A trapped atom with Weyl spin–orbit coupling

A spin-½ particle in three continuum dimensions has H = ½p² + ½r² + 1.5σ·p + 0.1σ·L, with Pauli matrices σ and ħ = m = 1. Enclose E, the third level of total angular momentum J = 5/2.

Bounds, including intermediate ones, are rounded outwards (lower ones down, upper ones up). Relative gaps and percentages come from the printed numbers.

The oscillator states (n, ℓ) in this sector have ℓ = 2 or 3, and energy 2n + ℓ + 3/2. On them σ·L = 2 and −4. The term in σ·p joins (n, 2) to (n, 3), with the squared element 2.25(n + 7/2), and (n, 3) to (n + 1, 2), with 2.25(n + 1). The sector is a chain with energies aᵢ and bonds bᵢ from i to i + 1:
i | n, ℓ | aᵢ | bᵢ²
0 | 0, 2 | 3.7 | 7.875
1 | 0, 3 | 4.1 | 2.25
2 | 1, 2 | 5.7 | 81/8
3 | 1, 3 | 6.1 | 4.5
4 | 2, 2 | 7.7 | 99/8
5 | 2, 3 | 8.1 | 6.75
6 | 3, 2 | 9.7 | 14.625
7 | 3, 3 | 10.1 | 9
8 | 4, 2 | 11.7 | 16.875
9 | 4, 3 | 12.1 | 11.25
10 | 5, 2 | 13.7 | 19.125
11 | 5, 3 | 14.1 | 13.5
12 | 6, 2 | 15.7 | 21.375
13 | 6, 3 | 16.1 | 15.75

Cutting the chain gives upper bounds. For lower bounds, Cauchy–Schwarz trades each bond b of the tail for shifts −w and −b²/w of its two sites. If the tail then stays above ε, there are at most as many levels below ε as negative pivots dᵢ = aᵢ − ε − bᵢ²/dᵢ₊₁.

Keep 6 sites, with w alternating between 2.7 and 3.7 from b₅ on. Site 6 becomes 9.7 − 3.7 − 6.75/2.7 ≥ 3.5, and site 7 becomes 10.1 − 2.7 − 14.625/3.7 ≥ 3.4. Every two sites these rise by 1.2 and 1.4. At ε = 3.4:
  d₅ = 4.7 − 2.7 ≈ 2.00
  d₄ = 4.3 − (99/8)/2.00 ≈ −1.8875
  d₃ = 2.7 + 4.5/1.8875 ≈ 5.0841
  d₂ = 2.3 − (81/8)/5.0841 ≈ 0.3085
  d₁ = 0.7 − 2.25/0.3085 ≈ −6.59
  d₀ = 0.3 + 7.875/6.59 ≈ 1.5
With two negative pivots, E ≥ 3.4. The plain cut at ε = 4.6 has
  d₅ = 3.5
  d₄ = 3.1 − (99/8)/3.50 ≈ −0.4357
  d₃ = 1.5 + 4.5/0.4357 ≈ 11.83
  d₂ = 1.1 − (81/8)/11.83 ≈ 0.244
  d₁ = −0.5 − 2.25/0.244 ≈ −9.72
  d₀ = −0.9 + 7.875/9.72 ≈ −0.090
With three negative pivots, E ≤ 4.6.

Keep 12 sites, with w alternating between 1.4 and 2 from b₁₁ on. Site 12 becomes 15.7 − 2 − 13.5/1.4 ≥ 4.05714, and site 13 becomes 16.1 − 1.4 − 21.375/2 ≥ 4.01250. Every two sites these rise by 0.39 and 0.88. At ε = 3.68272:
  d₁₁ = 10.41728 − 1.4 ≈ 9.01728
  d₁₀ = 10.01728 − 19.125/9.01728 ≈ 7.89635218
  d₉ = 8.41728 − 11.25/7.89635218 ≈ 6.992571509
  d₈ = 8.01728 − 16.875/6.992571509 ≈ 5.604004715
  d₇ = 6.41728 − 9/5.604004715 ≈ 4.811285634
  d₆ = 6.01728 − 14.625/4.811285634 ≈ 2.977551929
  d₅ = 4.41728 − 6.75/2.977551929 ≈ 2.150317018
  d₄ = 4.01728 − (99/8)/2.150317018 ≈ −1.73768538
  d₃ = 2.41728 + 4.5/1.73768538 ≈ 5.0069318
  d₂ = 2.01728 − (81/8)/5.0069318 ≈ −0.0049165
  d₁ = 0.41728 + 2.25/0.0049165 ≈ 458.06
  d₀ = 0.01728 − 7.875/458.06 ≈ 0.000088
With two negative pivots, E ≥ 3.68272. The plain cut at ε = 3.68333 has
  d₁₁ = 10.41667
  d₁₀ = 10.01667 − 19.125/10.41667 ≈ 8.1806706
  d₉ = 8.41667 − 11.25/8.1806706 ≈ 7.0414771
  d₈ = 8.01667 − 16.875/7.0414771 ≈ 5.6201558
  d₇ = 6.41667 − 9/5.6201558 ≈ 4.8152909
  d₆ = 6.01667 − 14.625/4.8152909 ≈ 2.97947032
  d₅ = 4.41667 − 6.75/2.97947032 ≈ 2.15116665
  d₄ = 4.01667 − (99/8)/2.15116665 ≈ −1.7360224
  d₃ = 2.41667 + 4.5/1.7360224 ≈ 5.0088025
  d₂ = 2.01667 − (81/8)/5.0088025 ≈ −0.0047713
  d₁ = 0.41667 + 2.25/0.0047713 ≈ 471.99
  d₀ = 0.01667 − 7.875/471.99 ≈ −0.000015
With three negative pivots, E ≤ 3.68333.

In exact arithmetic, with gaps relative to the oscillator energy 1:
sites | first w | lower | upper | relative gap | seconds
3 | 3.7 | 1.4 | 7.5 | 6.1 | 0.03
4 | 2.2 | 2.2 | 6.7 | 4.5 | 0.04
5 | 3.9 | 2.7 | 6.3 | 3.6 | 0.04
6 | 2.7 | 3.4 | 4.6 | 1.2 | 0.04
8 | 1.7 | 3.67 | 3.84 | 0.17 | 0.03
10 | 1.5 | 3.681 | 3.697 | 0.016 | 0.03
12 | 1.4 | 3.68272 | 3.68333 | 6.1e-4 | 0.04
15 | 1.9 | 3.6827564 | 3.6827586 | 2.2e-6 | 0.04
18 | 1.3 | 3.6827566269 | 3.6827566290 | 2.1e-9 | 0.04

The eigenstate's weights on sites 0 to 11 are about 0.04602, 1.7e-6, 0.16077, 0.06493, 0.09677, 0.25899, 0.19717, 0.12456, 0.03569, 0.01231, 0.00221 and 5.1e-4 (uncertified). Second-order perturbation theory from site 2 gives 5.7 + 2.25/1.6 − (81/8)/0.4 ≈ −18.206, which is below the best lower bound by 2190% of 1.

The lowest level at four values of J:
J | without σ·p | lower | upper
1/2 | 1.5 | −0.40844 | −0.40843
3/2 | 2.6 | 0.09532 | 0.09533
5/2 | 3.7 | 0.68253 | 0.68254
7/2 | 4.8 | 1.32004 | 1.32005
Of these, J = 1/2 is the lowest.